The ground state's angular momentum in a quantum ring in a uniform field

The Hamiltonian H = (−i∇ − A)² acts on the continuum ring 2/3 < r < 1, with ∂ψ/∂r = 0 at r = 2/3 and ψ = 0 at r = 1. The field is B = 14, in the hole too, plus a line of 0.5 flux quanta at the centre, so A_φ = 0.5/r + 7r. Which angular factor e^(imφ) has the lowest level E, and what is E?

Bounds are rounded outwards (lower ones down, upper ones up). Gaps come from the printed numbers.

The enclosed flux is Φ = 0.5 + 7r² quanta, and sector m has the potential (m − Φ)²/r². Since 65/18 ≤ Φ ≤ 7.5, any m < 3 or m > 8 has a higher potential everywhere than the nearer of those two, and can't be lowest. Put r = 2/3 + (1/3)x and call the radial function f(x). For f > 0 obeying the boundary conditions, a sector's lowest level lies within the range of Hf/f (Barta). When its numerator and denominator are expanded in x^j(1 − x)^(n − j), with n the larger degree, Hf/f is a weighted mean of the ratios of their coefficients. Numerical solutions suggest separating the sectors at 27.39.

m = 5: Hf = [−(1296 + 1296x + 324x²)f″ − (648 + 324x)f′ + (625 − 2800x + 2436x² + 1568x³ + 196x⁴)f]/(144 + 144x + 36x²), with f′(0) = 0.
  f = (1 − x)(72 + 72x − 20x² − 36x³ + 7x⁴ + 11x⁵ − 4x⁶), f′ = −184x − 48x² + 172x³ + 20x⁴ − 90x⁵ + 28x⁶,
  Hf/f = (283464 + 563976x + 287884x² − 188836x³ − 83513x⁴ + 6747x⁵ − 13112x⁶ + 41916x⁷ + 8876x⁸ − 4116x⁹ − 784x¹⁰)/(10368 + 20736x + 10080x² − 5472x³ − 4896x⁴ + 1296x⁵ + 1260x⁶ − 180x⁷ − 144x⁸).
The ratios are 283464/10368 ≈ 27.34, 3398616/124416 ≈ 27.32, 18119548/663264 ≈ 27.32, 56433052/2065824 ≈ 27.32, 113556811/4158144 ≈ 27.31, 154155521/5646960 ≈ 27.30, 142898964/5238396 ≈ 27.28, 89288586/3278844 ≈ 27.23, 36024939/1326780 ≈ 27.15, 8511237/313956 ≈ 27.11, 902502/33048 ≈ 27.31, all below 27.39.

m = 3: Hf = [−(1296 + 1296x + 324x²)f″ − (648 + 324x)f′ + (121 + 1232x + 3444x² + 1568x³ + 196x⁴)f]/(144 + 144x + 36x²).
  f = (1 − x)(13 + 13x − 8x²), f′ = −42x + 24x²,
  Hf/f = (56005 + 91461x + 83148x² + 55300x³ − 4620x⁴ − 9996x⁵ − 1568x⁶)/(1872 + 3744x + 1188x² − 684x³ − 288x⁴).
The ratios are 56005/1872 ≈ 29.92, 427491/14976 ≈ 28.55, 1380528/47988 ≈ 28.77, 2422602/78948 ≈ 30.69, 2414853/70308 ≈ 34.35, 1272591/32076 ≈ 39.67, 269730/5832 ≈ 46.25, all above 27.39.

m = 4: Hf = [−(1296 + 1296x + 324x²)f″ − (648 + 324x)f′ + (49 − 784x + 2940x² + 1568x³ + 196x⁴)f]/(144 + 144x + 36x²).
  f = (1 − x)(71 + 71x − 36x² − 25x³ + 12x⁴ + 6x⁵ − 3x⁶), f′ = −214x + 33x² + 148x³ − 30x⁴ − 54x⁵ + 21x⁶,
  Hf/f = (280823 + 555639x + 215464x² − 136665x³ − 111068x⁴ − 5590x⁵ + 31801x⁶ + 33908x⁷ + 2940x⁸ − 3528x⁹ − 588x¹⁰)/(10224 + 20448x + 7596x² − 6228x³ − 3168x⁴ + 1692x⁵ + 864x⁶ − 216x⁷ − 108x⁸).
The ratios are 280823/10224 ≈ 27.467, 3363869/122688 ≈ 27.418, 17853250/651708 ≈ 27.395, 55288811/2017548 ≈ 27.404, 110611775/4030596 ≈ 27.443, 149301931/5430168 ≈ 27.495, 137620380/4999032 ≈ 27.529, 85538997/3108708 ≈ 27.516, 34376616/1251936 ≈ 27.459, 8112960/295488 ≈ 27.456, 863136/31104 ≈ 27.750, all above 27.39.

m = 6: Hf = [−(1296 + 1296x + 324x²)f″ − (648 + 324x)f′ + (1849 − 4816x + 1932x² + 1568x³ + 196x⁴)f]/(144 + 144x + 36x²).
  f = (1 − x)(4 + 4x − 3x³ + x⁴), f′ = −8x − 9x² + 16x³ − 5x⁴,
  Hf/f = (17764 + 37380x + 9848x² − 8071x³ + 15253x⁴ − 9828x⁵ − 2772x⁶ + 980x⁷ + 196x⁸)/(576 + 1152x + 720x² − 288x³ − 288x⁴ + 36x⁵ + 36x⁶).
The ratios are 17764/576 ≈ 30.84, 179492/5760 ≈ 31.16, 768900/24912 ≈ 30.86, 1830781/60480 ≈ 30.27, 2674398/89712 ≈ 29.81, 2470518/82980 ≈ 29.77, 1408644/46656 ≈ 30.19, 449469/14580 ≈ 30.83, 60750/1944 ≈ 31.25, all above 27.39.

m = 7: Hf = [−(1296 + 1296x + 324x²)f″ − (648 + 324x)f′ + (3721 − 6832x + 1428x² + 1568x³ + 196x⁴)f]/(144 + 144x + 36x²).
  f = (1 − x)(4 + 4x − x² − x³), f′ = −10x + 4x³,
  Hf/f = (27844 + 19956x − 2009x² + 20279x³ + 12460x⁴ − 2212x⁵ − 1764x⁶ − 196x⁷)/(576 + 1152x + 576x² − 144x³ − 180x⁴ − 36x⁵).
The ratios are 27844/576 ≈ 48.34, 214864/5184 ≈ 41.45, 702451/19584 ≈ 35.87, 1284114/40176 ≈ 31.96, 1447146/48204 ≈ 30.02, 1020816/33696 ≈ 30.29, 416907/12636 ≈ 32.99, 74358/1944 ≈ 38.25, all above 27.39.

m = 8: Hf = [−(1296 + 1296x + 324x²)f″ − (648 + 324x)f′ + (6241 − 8848x + 924x² + 1568x³ + 196x⁴)f]/(144 + 144x + 36x²).
  f = (1 − x)(4 + 4x − x² − x³), f′ = −10x + 4x³,
  Hf/f = (37924 + 21972x − 14609x² + 17759x³ + 14980x⁴ − 1708x⁵ − 1764x⁶ − 196x⁷)/(576 + 1152x + 576x² − 144x³ − 180x⁴ − 36x⁵).
The ratios are 37924/576 ≈ 65.84, 287440/5184 ≈ 55.45, 913627/19584 ≈ 46.65, 1601634/40176 ≈ 39.87, 1706706/48204 ≈ 35.41, 1129680/33696 ≈ 33.53, 435051/12636 ≈ 34.43, 74358/1944 ≈ 38.25, all above 27.39.

So the ground state has m = 5. Polynomials fitted to flatten Hf/f about the numerical energies, checked exactly, for it and for m = 4, which lies about 0.151 higher:
degree | E ≥ | E ≤ | m = 4 level ≥ | ≤ | E's gap/splitting | seconds
3 | 24.8 | 33.5 | 26 | 39 | 58 | 0.009
4 | 24.6 | 33.8 | 25.2 | 33.1 | 61 | 0.01
6 | 27.19 | 27.41 | 27.37 | 27.53 | 1.5 | 0.02
8 | 27.2974 | 27.3007 | 27.4490 | 27.4502 | 0.022 | 0.03
11 | 27.2990450 | 27.2990483 | 27.4495776 | 27.4495809 | 2.2e-5 | 0.05
15 | 27.29904666455 | 27.29904666467 | 27.44957923236 | 27.44957923263 | 7.9e-10 | 0.07

The candidate sectors' lowest levels are about 31.025 (m = 3), 27.450 (m = 4), 27.299 (m = 5), 30.528 (m = 6), 37.080 (m = 7) and 46.882 (m = 8).

The lowest sector as B is scaled, with the flux line fixed:
factor | m | lower | upper
0.3 | 2 | 26.2757 | 26.2758
0.55 | 3 | 26.4540 | 26.4541
0.85 | 4 | 26.7054 | 26.7055
1 | 5 | 27.2990 | 27.2991
1.1 | 5 | 27.1364 | 27.1365
So E is lower at factor 1.1 than at 1, although the field is stronger.